Is there a gap in a qutrit chain with the moves 01 ↔ 02, 10 ↔ 11 and 20 ↔ 22?

Each site of an infinite chain has the states |0⟩, |1⟩, |2⟩, and H = Σhᵢ, where hᵢ acts on 2 consecutive sites as P₁ + P₂ + P₃ + P₄, with orthogonal projectors on
P₁: |01⟩ − |02⟩
P₂: |10⟩ − |11⟩
P₃: 2|20⟩ + 3|22⟩
P₄: |12⟩
Bound Δ, the infimum of the positive spectrum over all finite defects and domain walls between zero-energy states.

All bounds are rounded outwards (lower ones down, upper ones up). The percentage width comes from the printed bounds, as does the percentage after “at least”, which is rounded down.

Up to period 3, the repeating pattern on which no term acts is 0.

Upper bounds. H maps a finite defect in such patterns only to other shapes and positions of it, and any positive level among these is at least Δ. A search of hundreds of defects for low levels gave this example:
- …000 21111 000… reaches more than 1000 shapes. Keeping 3, 10, 40, 200, 1000 of them, always adding the narrowest neighbour (widths up to 5, 5, 5, 6, 7), and minimizing ⟨H²⟩/⟨H⟩, which ignores zero modes, gives Δ ≤ 1.60, 0.296, 0.141, 0.115, 0.1097.

On 3 sites, h₁+h₂ splits the strings on which it acts into connected classes:
001 002 (and 1 more with this spectrum): [[1,−1], [−1,1]]/2, eigenvalues 0, 1
010 011 012 020 021 022: [[26,−13,0,−13,0,0], [−13,26,0,0,−13,0], [0,0,39,0,0,−13], [−13,0,0,21,0,12], [0,−13,0,0,13,0], [0,0,−13,12,0,31]]/26, characteristic polynomial (2x² − 4x + 1)(26x⁴ − 104x³ + 130x² − 52x + 1), eigenvalues 0.0202, (2 − √2)/2, 0.800, 1.20, …
100 101 102 110 111 112: [[1,0,0,−1,0,0], [0,2,−1,0,−1,0], [0,−1,2,0,0,−1], [−1,0,0,2,−1,0], [0,−1,0,−1,2,0], [0,0,−1,0,0,3]]/2, characteristic polynomial (2x² − 4x + 1)(16x⁴ − 64x³ + 80x² − 32x + 1), eigenvalues 0.0341, (2 − √2)/2, 0.741, 1.26, …
120 122: [[17,6], [6,22]]/13, eigenvalues 1, 2
121 (and 1 more with this spectrum): 1
200 201 202 220 221 222: [[8,0,0,12,0,0], [0,21,−13,0,12,0], [0,−13,21,0,0,12], [12,0,0,26,0,12], [0,12,0,0,18,0], [0,0,12,12,0,36]]/26, characteristic polynomial x(x − 1)(2197x⁴ − 8788x³ + 10985x² − 4394x + 306), eigenvalues 0, 0.0875, 0.591, 1, 1.41, …

Lower bounds. Let εₘ be the least nonzero level of m consecutive terms with open ends. Terms more than 1 apart commute, so their products are ≥ 0, and ‖h‖ ≤ 1. Squaring the block and adding its translates, as Knabe did, then gives Δ ≥ (mεₘ − 1)/(m − 1), which no length below makes positive. More flexibly, a semidefinite program makes Σᵢⱼhᵢhⱼ/(m − |i − j|) − γΣhᵢ/m + Y⊗1 − 1⊗Y ≥ 0 on the block, where Y acts on the excited states of m − 1 terms, within each class of strings that they connect. Over all translates Y cancels and only distant products are missing, so H² ≥ γH and Δ ≥ γ.
m | largest matrix | εₘ ≥ | in the class of | unknowns in Y | γ | seconds
2 | 6 | 0.0202 | 010 | 4 | fails (≈ −0.81) | 0.02
3 | 18 | 0.0202 | 0010 | 64 | fails (≈ −0.034) | 0.04
4 | 54 | 0.0202 | 00010 | 585 | 0.0861 | 0.3
5 | 162 | 0.0202 | 000010 | 5040 | 0.1036 | 28

What mattered at m = 4. Each version of that inequality is limited by a worst block state (uncertified), whose products at distance 0, 1, … add up to about the best γ, in units of its energy. With Y = 0 it has ≈0, ≈0, 50, 50% of its energy on successive terms, whereas Y forces equal shares.
version | % of its energy in the leading parts of h | products by distance | γ
Y = 0 | P₁: 50, P₃: 25, P₄: 20, P₂: 5 | 1.000, −1.306, ≈0, ≈0 | none
no products beyond distance 1 | P₂: 56, P₁: 20, P₃: 18, P₄: 6 | 1.000, −1.164 | none
full | P₂: 59, P₁: 19, P₃: 17, P₄: 5 | 1.0000, −1.0713, 0.1438, 0.0137 | 0.0861

So 0.1036 ≤ Δ ≤ 0.1097, a width of 5.6% of the upper bound. The level ε₅ ≤ 0.0203, with ≈0, ≈0, ≈0, 50, 50% of its energy on successive terms, lies at least 80% below Δ: the ends put it inside the bulk gap.